Temple and Schur bounds for Cr₄ as a triangle with a dangling site

All 4 sites are Cr³⁺ (s = 3/2). H = Σ J Sᵢ·Sⱼ over 4 bonds (model values, cm⁻¹):
J = 12 on 3–4
J = 8 on 1–2, 1–3
J = 6 on 2–3
Bound E(S), the lowest energy of total spin S, and find the ground state's spin.

Bounds are rounded outwards (lower ones down, upper ones up), and the squared elements w and the terms of Schur's sum are rounded up. Errors and differences come from the printed numbers.

With S(…) summing spins, H is H₀ = 8 S₁·S₂ + 8 S(1,2,4)·S₃ plus V = −2 S₂·S₃ + 4 S₃·S₄. If S(1,2) and S(1,2,4) have spins a and b, H₀ has Kambe's levels ε = 4 a(a+1) − 4 b(b+1) + 4 S(S+1) − 45. Piece by piece,
  −2 S₂·S₃ ≥ −2×(3/2)×(3/2) = −4.5
  4 S₃·S₄ ≥ −4×(3/2)×(3/2 + 1) = −15
So V ≥ −4.5 − 15 = −19.5.

By Weyl, a sector's nth level is at least its nth ε − 19.5; ρ is this bound for n = 2. Its first Kambe state has ⟨H⟩ = η ≥ E, where each bond of V adds J × projection factors × the dot product of the groups it joins. V's squared elements w to other states follow from 6j symbols, and only nonzero ones are listed. Temple gives E ≥ η − Σw/(ρ − η) if η < ρ. The Schur complement gives E ≥ L if L < ρ and Σ w/(ε − 19.5 − L) ≤ η − L.

S = 0, 4 multiplets: (a, b) = (0, 3/2) at ε = −60, (1, 3/2) at −52, (2, 3/2) at −36, (3, 3/2) at −12.
  η = −60 + 0 + 4×(−15/4) = −75, and ρ = −71.5.
  To (1, 3/2) at −52: w = 2²×75/16 = 18.75
  Temple: E ≥ −75 − 18.75/3.5 ≥ −80.36, worse than Weyl's −79.5.
  Schur: L = −77.93 works, as 18.75/6.43 ≤ 2.917 ≤ 2.93.

S = 1, 9 multiplets: (a, b) = (1, 5/2) at ε = −64, (0, 3/2) at −52, (2, 5/2) at −48, (1, 3/2) at −44, …
  η = −64 − 2×(1/5)×(−21/4) + 4×(3/5)×(−21/4) = −74.5, and ρ = −71.5.
  To (0, 3/2) at −52: w = 2²×9/8 = 4.5
  To (2, 5/2) at −48: w = 2²×567/500 = 4.536
  To (1, 3/2) at −44: w = (−2 − 2×4)²×27/200 = 13.5
  To (2, 3/2) at −28: w = 2²×9/250 = 0.144
  Temple: E ≥ −74.5 − 22.68/3 ≥ −82.06.
  Schur: L = −76.85 works, as 4.5/5.35 + 4.536/9.35 + 13.5/13.35 + 0.144/29.35 ≤ 0.842 + 0.486 + 1.012 + 0.005 = 2.345 ≤ 2.35.

S = 2, 11 multiplets: (a, b) = (2, 7/2) at ε = −60, (1, 5/2) at −48, (0, 3/2) at −36, (3, 7/2) at −36, …
  η = −60 − 2×(2/7)×(−27/4) + 4×(3/7)×(−27/4) = −474/7, between −67.715 and −67.714, and ρ = −67.5.
  To (1, 5/2) at −48: w = 2²×48/35 < 5.486
  To (3, 7/2) at −36: w = 2²×243/784 < 1.24
  To (2, 5/2) at −32: w = (−2 − 2×4)²×12/49 < 24.49
  To (3, 5/2) at −8: w = 2²×3/490 < 0.02449
  Temple: E ≥ −67.715 − 31.24049/0.214 ≥ −213.70, worse than Weyl's −79.5.
  Schur: L = −70.76 works, as 5.486/3.26 + 1.24/15.26 + 24.49/19.26 + 0.02449/43.26 ≤ 1.683 + 0.082 + 1.272 + 0.001 = 3.038 ≤ 3.045.

Diagonalization certifies −76.33052 ≤ E(0) ≤ −76.33051. Errors from that upper end, relative to η − E ≈ −75 + 76.33051 = 1.33051, with Schur and Ritz keeping the lowest Kambe states exactly:
  Weyl: ≥ −79.5 (238%)
  Temple: ≥ −80.36 (303%)
  1 state: ≥ −77.93 (120%), ≤ −75 (100%)
  2 states: ≥ −76.350 (1.5%), ≤ −76.310 (1.5%)
  3 states: ≥ −76.33054 (<0.01%), ≤ −76.33049 (<0.01%)
Second-order perturbation theory, −75 − 18.75/8 ≈ −77.34, is too low by 76% of η − E.

For other spins Weyl gives E(3) ≥ −67.5 from (3, 9/2), E(4) ≥ −35.5 from (3, 9/2), E(5) ≥ 4.5 from (3, 9/2), and no less for the rest. That leaves S = 0 and 1 open. With every sector diagonalized, E(0) ≤ −76.33051 and any other spin has E ≥ −75.871, so 0 is lowest, by at least 0.45951 cm⁻¹.